A spin-6 Bose gas with collision energies 1, 0, 5, 3, 0, 8, 5: bounds for all particle numbers

N bosons of spin f = 6 share one spatial mode, so each has 13 states. With n_F the number of pairs of total spin F = 0, 2, 4, 6, 8, 10, 12,
H = n₀ + 5 n₄ + 3 n₆ + 8 n₁₀ + 5 n₁₂.
Bound the ground-state energy E_N for every N, and the energy per pair e = lim 2E_N/N².

Bounds are rounded outwards (lower ones down, upper ones up), and the certificate's constant and x_F terms down. Gaps and percentages come from the printed numbers, and pair fractions are rounded to sum to 1.

The energy per pair is linear in the fractions x_F of pairs with each F, and any condensate bounds it from above. In one Zeeman state the x_F are squared Clebsch–Gordan coefficients, and the energies are about 5 for |6⟩, 6.435 for |5⟩, 4.063 for |4⟩, 4.177 for |3⟩, 4.521 for |2⟩, 3.869 for |1⟩ and 3.827 for |0⟩. The lowest has x = (1/13, 14/143, 252/2431, 400/3553, 350/2717, 15876/96577, 30492/96577). Among all superpositions of two Zeeman states, the following have the two lowest interior minima. The state √p |5⟩ + √(1 − p) |−4⟩ has at most (148/23) p² + 4.0635 (1 − p)² + 2.8185 p(1 − p), which is at most 3.147 at p = 0.346. The state √p |6⟩ + √(1 − p) |−1⟩ has at most 5 p² + 3.8692 (1 − p)² + 4.3255 p(1 − p), which is at most 3.229 at p = 0.376. Varying all 13 amplitudes gives e ≤ 3.034, with x ≈ (0.0001, 0.1762, 0.0045, 0.0966, 0.2963, 0.1965, 0.2298).

For k = 1, …, 12, the rank-k multipole's square, N + 2 Σ R_k(F) n_F with the 6j symbol R_k(F) = 13{6 6 F; 6 6 k}, isn't negative. So G_k = Σ R_k(F) x_F ≥ −1/(N − 1), which tends to 0. Minimizing over the x_F under such conditions bounds e from below. Start from e ≥ 0 at x₂ = 1, and each time impose the violated one that gains most. Only the closest runners-up are named, and bounds come from the unrounded minima.
1. G₅ = (−5236 x₀ − 578 x₂ + 2320 x₄ − 903 x₆ − 930 x₈ + 1749 x₁₀ + 484 x₁₂)/5236 is −0.110 there. Imposing G₅ ≥ 0 gives e ≥ 0.997, at x₂ ≈ 0.801 and x₄ ≈ 0.199. In its place, G₁ (which was −0.93) would give 0.714, G₆ (which was −0.14) would give 0.120 and G₃ (which was −0.60) would give no gain.
2. G₁ = (−42 x₀ − 39 x₂ − 32 x₄ − 21 x₆ − 6 x₈ + 13 x₁₀ + 36 x₁₂)/42 is −0.895 there. Imposing G₁ ≥ 0 gives e ≥ 2.142, at x₄ = 3/17, x₈ = 4/7 and x₁₂ = 30/119. In its place, G₆ (which was −0.16) would give 1.995, G₁₀ (which was −0.29) would give 1.338 and G₃ (which was −0.47) would give 1.324.
3. G₆ = (14212 x₀ − 1938 x₂ − 3800 x₄ + 5253 x₆ − 4710 x₈ + 5797 x₁₀ + 484 x₁₂)/14212 is −0.228 there. Imposing G₆ ≥ 0 gives e ≥ 2.900, at x₂ ≈ 0.418, x₆ ≈ 0.066, x₁₀ ≈ 0.040 and x₁₂ ≈ 0.476. In its place, G₂ (which was −0.052) would give 2.177.
4. G₁₀ = (624036 x₀ − 222870 x₂ − 20976 x₄ + 254541 x₆ + 77694 x₈ + 4981 x₁₀ + 36 x₁₂)/624036 is −0.122 there. Imposing G₁₀ ≥ 0 gives e ≥ 3.015, at x₂ ≈ 0.201, x₆ ≈ 0.088, x₈ ≈ 0.275, x₁₀ ≈ 0.190 and x₁₂ ≈ 0.246. In its place, G₈ (which was −0.22) would give 3.014.
5. G₃ = (−308 x₀ − 184 x₂ + 19 x₄ + 140 x₆ + 58 x₈ − 132 x₁₀ + 121 x₁₂)/308 is −0.013 there. Imposing G₃ ≥ 0 gives e ≥ 3.018, at x₂ ≈ 0.2032, x₄ ≈ 0.0062, x₆ ≈ 0.0960, x₈ ≈ 0.2589, x₁₀ ≈ 0.1735 and x₁₂ ≈ 0.2622.
6. G₈ = (49742 x₀ − 23902 x₂ + 17461 x₄ − 16485 x₆ + 18657 x₈ + 6193 x₁₀ + 121 x₁₂)/49742 is −0.0079 there. Imposing G₈ ≥ 0 gives e ≥ 3.021, at x₂ ≈ 0.196, x₄ ≈ 0.006, x₆ ≈ 0.096, x₈ ≈ 0.269, x₁₀ ≈ 0.180 and x₁₂ ≈ 0.253.
All 12 now hold. As Σ x_F = 1,
x₀ + 5 x₄ + 3 x₆ + 8 x₁₀ + 5 x₁₂ ≥ 3.0207 + 8.6 G₅ + 0.928 G₁ + 4.91 G₆ + 0.559 G₃ + 0.43 G₈ + 2.7263 x₀ + 0.0032 x₄,
so for every N, 3.0207 N(N − 1) − 15.427 N ≤ 2E_N ≤ 3.034 N(N − 1). This certificate is rounded. The unrounded one, which isn't printed, proves the stronger 3.021.

Unrounded, the best condensate has, for k ≤ 8, G₁ ≈ 0, G₂ ≈ 0.060, G₃ ≈ 0.00071, G₄ ≈ 0.18, G₅ ≈ 9.5×10⁻⁵, G₆ ≈ 0.00029, G₇ ≈ 0.13, G₈ ≈ 0.021. With its energy rounded up to 3.034, the excess of 0.0133 over 3.0207 comes from the certificate's terms (multiplier times value in the unrounded state), led by 0.43·0.0211 for G₈ (68%), 4.91·0.000288 for G₆ (11%), 8.6·9.49×10⁻⁵ for G₅ (6%) and 0.559·0.000707 for G₃ (3%). The other 12% is rounding and smaller terms.

Any q of the bosons have at least the q-particle ground energy, so that energy per pair also bounds e. It can be taken for the plain H, or after subtracting the best multiples of the G_k.
q | levels | e ≥, plain | e ≥, with G_k | gap | time
2 | 7 | 0.000 | 3.021 | 1.2% | 2 ms
3 | 25 | 0.771 | 3.021 | 1.2% | 0.2 s
4 | 86 | 0.771 | 3.021 | 1.2% | 0.5 s
6 | 676 | 1.893 | 3.021 | 1.2% | 2 s
Gaps are shares of 54/13 − 3.034, the gain over the mean pair energy. So 3.021 ≤ e ≤ 3.034, with the lower bound from the unrounded certificate. With the energy capped at that upper bound, the linear program proves that the optimal condensate has x₀ ≤ 0.005 and a spin per boson, √(42 G₁), of at most 0.76.

At finite N, the bounds on E_N are:
N | ≥ (same certificate) | ≥ (linear program at this N) | ≤ (diagonalization) | ≤ (condensate)
4 | −12.8 | 0.0 | 4.7 | 18.3
5 | −8.4 | 1.3 | 16.9 | 30.4
6 | −1.0 | 6.8 | 28.5 | 45.6
8 | 22.8 | 32.0 | 58.7 | 85.0
9 | 39.3 | 48.9 | 83.0 | 109.3